Casimir bounds for Mn₁₂ as a strip of 10 edge-sharing triangles

All 12 sites are Mn²⁺ (s = 5/2). H = Σ J Sᵢ·Sⱼ over 21 bonds (model values, cm⁻¹):
J = 6 on the path 1–2–…–12, 1–3, 2–4, 3–5, 4–6, 5–7, 6–8, 7–9, 8–10, 9–11, 10–12
Bound E₀, the lowest of its 2.2×10⁹ energies, by splitting H into solvable pieces.

Bounds are rounded outwards (lower ones down, upper ones up). Gaps, the slack and its shares come from the printed numbers.

If H is a sum of pieces, E₀ is at least the sum of their lowest eigenvalues. S(A) sums the spins on the sites A, so S(A)² = Σ s(s+1) + 2Σ Sᵢ·Sⱼ. Two such spins of sizes a and b, coupled to c (written a ⊗ b → c), have S(A)·S(B) = [c(c+1) − a(a+1) − b(b+1)]/2. Images are under (1 12)(2 11)(3 10)(4 9)(5 8)(6 7).

Minimizing each bond, E₀ ≥ −21×6×(5/2)×(5/2 + 1) = −1102.5. That would need S₃·S(1,2,4,5) = −4×8.75 = −35, below its minimum −27.5.

A star is a site with some of its neighbours. A linear program shares the couplings among stars:
  3 S₃·S(1,2,4,5) ≥ −3×(5/2)×(10 + 1) = −82.5; likewise S₁₀·S(8,9,11,12)
  3 S₄·S(2,3,5,6) ≥ −3×(5/2)×(10 + 1) = −82.5; likewise S₉·S(7,8,10,11)
  3 S₅·S(3,4,6,7) ≥ −3×(5/2)×(10 + 1) = −82.5; likewise S₈·S(6,7,9,10)
  3 S₆·S(4,5,7,8) ≥ −3×(5/2)×(10 + 1) = −82.5; likewise S₇·S(5,6,8,9)
  3 S₂·S(1,3,4) ≥ −3×(5/2)×(15/2 + 1) = −63.75; likewise S₁₁·S(9,10,12)
  3 S₁·S(2,3) ≥ −3×(5/2)×(5 + 1) = −45; likewise S₁₂·S(10,11)
Pairs in several pieces get their full J: 2×3 = 6 on 1–2, 1–3, 2–3, 2–4, 3–4, 3–5, 4–5, 4–6, 5–6, 5–7, 6–7 (and pairs equivalent by symmetry). So E₀ ≥ −2×82.5 − 2×82.5 − 2×82.5 − 2×82.5 − 2×63.75 − 2×45 = −877.5. No weights do better: ⟨Sᵢ·Sⱼ⟩ = −8.75 on 1–2, 3–4, 5–6, 7–8, 9–10, 11–12; −6.25 on 1–3, 2–3, 2–4, 3–5, 4–5, 4–6, 5–7, 6–7, 6–8, 7–9, 8–9, 8–10, 9–11, 10–11, 10–12 obeys all such inequalities at this energy. But it makes S(1,2,3)² = 26.25 + 2×(−8.75 − 2×6.25) = −16.25, below its minimum 0.75.

Adding triangles:
  3 S(1,2,3)² ≥ 3×(1/2)×(3/2) = 2.25; likewise S(10,11,12)²
  3 S(3,4,5)² ≥ 3×(1/2)×(3/2) = 2.25; likewise S(8,9,10)²
  6 S₄·S(2,6) ≥ −6×(5/2)×(5 + 1) = −90; likewise S₉·S(7,11)
  3 S₅·S(6,7) ≥ −3×(5/2)×(5 + 1) = −45; likewise S₈·S(6,7)
  1.5 S(5,6,7)² ≥ 1.5×(1/2)×(3/2) = 1.125; likewise S(6,7,8)²
Pairs in several pieces get their full J: 2×3 = 6 on 5–6, 5–7, 6–7 (and pairs equivalent by symmetry). Subtract the squares' s(s+1) terms, 45×8.75 = 393.75. So E₀ ≥ 2×2.25 + 2×2.25 − 2×90 − 2×45 + 2×1.125 − 393.75 = −652.5. Bicliques such as S(1,4)·S(2,3) gain nothing.

Any state's mean energy bounds E₀ from above. A collinear state with 2, 3, 6, 7, 10, 11 down frustrates 2–3, 4–5, 6–7, 8–9, 10–11 and gives −16×37.5 + 5×37.5 = −412.5. In a coupled state Sᵢ acts as gᵢS(A) (projection theorem), with g = 1 at first. Joining A to B adds the energy K times the product S(A)·S(B), where K = Σ J gᵢgⱼ over the bonds between them:
  Align S(1,4) to 5: g = 1/2.
  Align S(3,6) to 5: g = 1/2.
  Align S(5,8) to 5: g = 1/2.
  Align S(7,10) to 5: g = 1/2.
  Align S(9,12) to 5: g = 1/2.
  S(1,4) with S₂, 5 ⊗ 5/2 → 5/2: product (8.75 − 30 − 8.75)/2 = −15, K = 2×6×(1/2) = 6, energy −90; g scales by (30 − 15)/8.75 = 12/7 and −5/7.
  S(9,12) with S₁₁, 5 ⊗ 5/2 → 5/2: product (8.75 − 30 − 8.75)/2 = −15, K = 2×6×(1/2) = 6, energy −90; g scales by (30 − 15)/8.75 = 12/7 and −5/7.
  S(7,10) with S(9,11,12), 5 ⊗ 5/2 → 5/2: product (8.75 − 30 − 8.75)/2 = −15, K = 3×6×(1/2)×(6/7) + 6×(−5/7)×(1/2) = 39/7, energy −585/7; g scales by (30 − 15)/8.75 = 12/7 and −5/7.
  S(1,2,4) with S(3,6), 5/2 ⊗ 5 → 5/2: product (8.75 − 8.75 − 30)/2 = −15, K = 3×6×(1/2)×(6/7) + 6×(−5/7)×(1/2) = 39/7, energy −585/7; g scales by (8.75 − 15)/8.75 = −5/7 and 12/7.
  S(5,8) with S(7,9,10,11,12), 5 ⊗ 5/2 → 5/2: product (8.75 − 30 − 8.75)/2 = −15, K = 3×6×(1/2)×(6/7) + 6×(−30/49)×(1/2) = 288/49, energy −4320/49; g scales by (30 − 15)/8.75 = 12/7 and −5/7.
  S(1,2,3,4,6) with S(5,7…12), 5/2 ⊗ 5/2 → 0: product (0 − 8.75 − 8.75)/2 = −8.75, K = 3×6×(6/7)×(6/7) + 2×6×(−30/49)×(6/7) = 2376/343, energy −2970/49.
So E₀ ≤ −2×90 − 2×585/7 − 4320/49 − 2970/49 = −24300/49, with S = 0.

method | certified E₀ | relative gap to −516.67
21 bonds | ≥ −1102.50 | 113%
+ 98 stars | ≥ −877.50 | 70%
+ 10 triangles | ≥ −652.50 | 26%
+ 9 bicliques | ≥ −652.50 | 26%
+ mixtures of S(A)², S(B)², S(A)·S(B) on pairs, ≤ 6 connected sites, stars or bicliques (0.5 s) | ≥ −561.74 | 8.7%
SDP, ⟨O†O⟩ ≥ 0 for O linear in the spins (36 moments, <0.1 s) | ≥ −620.22 | 20%
SDP, O quadratic (1167 moments, 2 s) | ≥ −524.49 | 1.5%
collinear | ≤ −412.50 | 20%
coupled | ≤ −495.91 | 4.0%
matrix-product state (80 multiplets kept, S = 0, 3 s) | ≤ −516.67 | 0

Uncertified ⟨Sᵢ·Sⱼ⟩, averaged over images, in the matrix-product state (coupled state in brackets): −6.74 (−7.50) on 1–2, −5.60 (−6.43) on 1–3, 2.10 (5.36) on 2–3, −7.12 (−7.50) on 2–4, −3.57 (−6.43) on 3–4, −6.01 (−6.43) on 3–5, −0.54 (4.59) on 4–5, −6.02 (−6.43) on 4–6, −3.17 (−6.43) on 5–6, −6.36 (−6.43) on 5–7, −0.04 (4.59) on 6–7. The last split's slack, −516.67 + 652.5 = 135.83, divides among its pieces by how far their means in that state (from unrounded correlations) exceed their minima:
piece | mean | minimum | share with images
3 S₅·S(6,7) | −28.6 | −45 | 24%
3 S(3,4,5)² | 18 | 2.25 | 23%
3 S(1,2,3)² | 17.3 | 2.25 | 22%
6 S₄·S(2,6) | −78.8 | −90 | 16%
1.5 S(5,6,7)² | 10.7 | 1.125 | 14%
Rounding makes the shares total 99%.